Ground-state bootstrap of coupled anharmonic modes

On the whole of ℝ², with ħ = 1, H = ½(p_x² + p_y²) + V and
  V = −0.5x² + 0.25x⁴ + 2y² + 0.1y⁴ + 0.5x + 0.1x²y² + 0.5xy.
Bound the ground energy E₀ on both sides.

Bounds, including derived ones, are rounded outwards (lower ones down, upper ones up). Widths, growth factors and percentages come from the printed numbers, and keep two significant digits.

The partial derivatives of V are
  V_x = x³ + 0.2xy² − x + 0.5y + 0.5
  V_y = 0.2x²y + 0.4y³ + 0.5x + 4y
Stationarity, ⟨[H, O]⟩ = 0, gives
  O = xp_x: ⟨p_x²⟩ = ⟨x⁴⟩ + 0.2⟨x²y²⟩ − ⟨x²⟩ + 0.5⟨xy⟩ + 0.5⟨x⟩
  O = yp_y: ⟨p_y²⟩ = 0.2⟨x²y²⟩ + 0.4⟨y⁴⟩ + 0.5⟨xy⟩ + 4⟨y²⟩
  O = p_x: ⟨x³⟩ + 0.2⟨xy²⟩ − ⟨x⟩ + 0.5⟨y⟩ + 0.5 = 0
  O = p_y: 0.2⟨x²y⟩ + 0.4⟨y³⟩ + 0.5⟨x⟩ + 4⟨y⟩ = 0
So E₀ = ⟨ε⟩, with ε = 0.75x⁴ + 0.3x²y² + 0.3y⁴ − x² + xy + 4y² + 0.75x.

Every state has ⟨O†O⟩ ≥ 0, and the ground state also has ⟨O†[H, O]⟩ ≥ 0, as O cannot lower its energy. For O = ∂_x + W, with a polynomial W, these are ⟨P⟩ ≥ 0 and ⟨N⟩ ≥ 0, where
  P = xV_x + W² − W_x, N = ½V_xx − 2WV_x + 0.5|∇W|², and likewise in the other variables.

From below:
  O = ∂_x + 0.61 + 0.28x + 0.2y − 0.47x² − 0.1y²: P₁ = 1.2209x⁴ + 0.294x²y² + 0.01y⁴ − 0.2632x³ − 0.188x²y − 0.056xy² − 0.04y³ − 1.495x² + 0.612xy − 0.082y² + 1.7816x + 0.244y + 0.0921
  O = ∂_y − 0.05 + 0.22x + 2.1y + 0.05x² + 0.01y²: P₂ = 0.0025x⁴ + 0.201x²y² + 0.4001y⁴ + 0.022x³ + 0.21x²y + 0.0044xy² + 0.042y³ + 0.0434x² + 1.424xy + 8.409y² − 0.022x − 0.23y − 2.0975
  ε − 0.5P₁ − 0.5P₂ = 0.1383x⁴ + 0.0525x²y² + 0.09495y⁴ + 0.1206x³ − 0.011x²y + 0.0258xy² − 0.001y³ − 0.2742x² − 0.018xy − 0.1635y² − 0.1298x − 0.007y + 1.0027
This equals 0.78 + vᵀGv, where the positive pivots of G's Gaussian elimination show that it is a sum of squares:
  v = (y², x², y, x, 1), G = [0.09495, 0.02625, −0.0005, 0.0129, −0.0906; 0.02625, 0.1383, −0.0055, 0.0603, −0.152; −0.0005, −0.0055, 0.0177, −0.009, −0.0035; 0.0129, 0.0603, −0.009, 0.0298, −0.0649; −0.0906, −0.152, −0.0035, −0.0649, 0.2227], pivots ≈ 0.095, 0.13, 0.017, 9.8×10⁻⁴, 0.0072
Hence E₀ ≥ 0.78.

From above:
  O = ∂_x + 1.4x: N₃ = −2.8x⁴ − 0.56x²y² + 4.3x² − 1.4xy + 0.1y² − 1.4x + 0.48
  O = ∂_y + 2.1y: N₄ = −0.84x²y² − 1.68y⁴ + 0.1x² − 2.1xy − 16.2y² + 4.205
  −ε − 0.35N₃ − 0.24N₄ + 0.45V_x − 0.05V_y = 0.23x⁴ + 0.0976x²y² + 0.1032y⁴ + 0.45x³ − 0.01x²y + 0.09xy² − 0.02y³ − 0.529x² − 0.006xy − 0.147y² − 0.735x + 0.025y − 0.9522
This equals −1.59 + vᵀGv:
  v = (y², x², y, x, 1), G = [0.1032, 0.0488, −0.01, 0.045, −0.0879; 0.0488, 0.23, −0.005, 0.225, −0.376; −0.01, −0.005, 0.0288, −0.003, 0.0125; 0.045, 0.225, −0.003, 0.223, −0.3675; −0.0879, −0.376, 0.0125, −0.3675, 0.6378], pivots ≈ 0.10, 0.21, 0.028, 0.0027, 0.022
Hence E₀ ≤ 1.59.

Give weight 1 to x and y and weight 2 to each momentum. Both conditions, for all O up to a total weight, and stationarity, for products of two such O, form a semidefinite program in the moments. Its least and greatest ⟨H⟩ bound E₀, and its duals are checked exactly. The width between the bounds is relative to the zero-point energy, E₀ − min V ≈ 1.81.

constraints | free moments | lower | upper | width | seconds
⟨V⟩ with position moments only | 14 | −0.8438 | none | — | 0.02
weight 2, without ⟨O†[H, O]⟩ ≥ 0 | 11 | 0.81 | none | — | 0.03
weight 2 (8 operators) | 17 | 0.81 | 1.40 | 0.33 | 0.04
weight 3 (16 operators) | 35 | 0.955 | 1.005 | 0.028 | 0.1
weight 4 (30 operators) | 52 | 0.96609 | 0.9676 | 8.3×10⁻⁴ | 0.5
weight 5 (50 operators) | 85 | 0.96620107 | 0.9662024 | 7.3×10⁻⁷ | 3
weight 6 (80 operators) | 115 | 0.96620132 | 0.96620133 | 5.5×10⁻⁹ | 13

Trial states give E₀ ≤ 0.9743 (Hartree product) and E₀ ≤ 0.96620133 (44 oscillator states a variable). The bootstrap's upper bound passes the first at weight 4.

With constraints left out at weight 4, each bound's distance from the opposite end of the best interval, [0.96620132, 0.96620133], grows by the factor in brackets:

restriction | lower | upper
⟨O†O⟩ only without momenta | 0.72 (×2200) | 1.10 (×96)
⟨O†[H, O]⟩ ≥ 0 only to weight 3, stationarity kept | 0.9617 (×40) | 1.000 (×24)
⟨O†O⟩ only to weight 3 | 0.9640 (×20) | 0.991 (×18)
no O of weight 4 acts on x | 0.955 (×100) | 1.004 (×27)
no O of weight 4 acts on y | 0.96600 (×1.8) | 0.977 (×7.7)

The same constraints bound other means. The further columns are uncertified.

mean of | certified at weight 4 | a loose optimum at weight 2, without ⟨O†[H, O]⟩ ≥ 0 | Hartree product state
x | [−0.7222, −0.7173] | −0.22 | −0.73
y | [0.07858, 0.07913] | 0.022 | 0.081
x² | [0.9800, 0.9836] | 1.12 | 0.98
y² | [0.24536, 0.24540] | 0.25 | 0.24
xy | [−0.09026, −0.08981] | −0.11 | −0.059
x⁴ | [1.9555, 1.9653] | 1.47 | 1.96
p_x² | [0.6200, 0.6247] | 0.24 | 0.63

The variance of y is at least 0.239, so the dipole sum rule makes its polarizability at least 4 × 0.239² ≥ 0.228. A Gaussian with variances 0.37 and 0.24, centred at (−0.75, 0.08), gives E₀ ≤ 1.0154, above the best upper bound by 2.7% of the zero-point energy. The harmonic approximation min V + ½Σω, with min V ≈ −0.844 and ω ≈ 1.80, 2.12, gives 1.116, which is provably too high.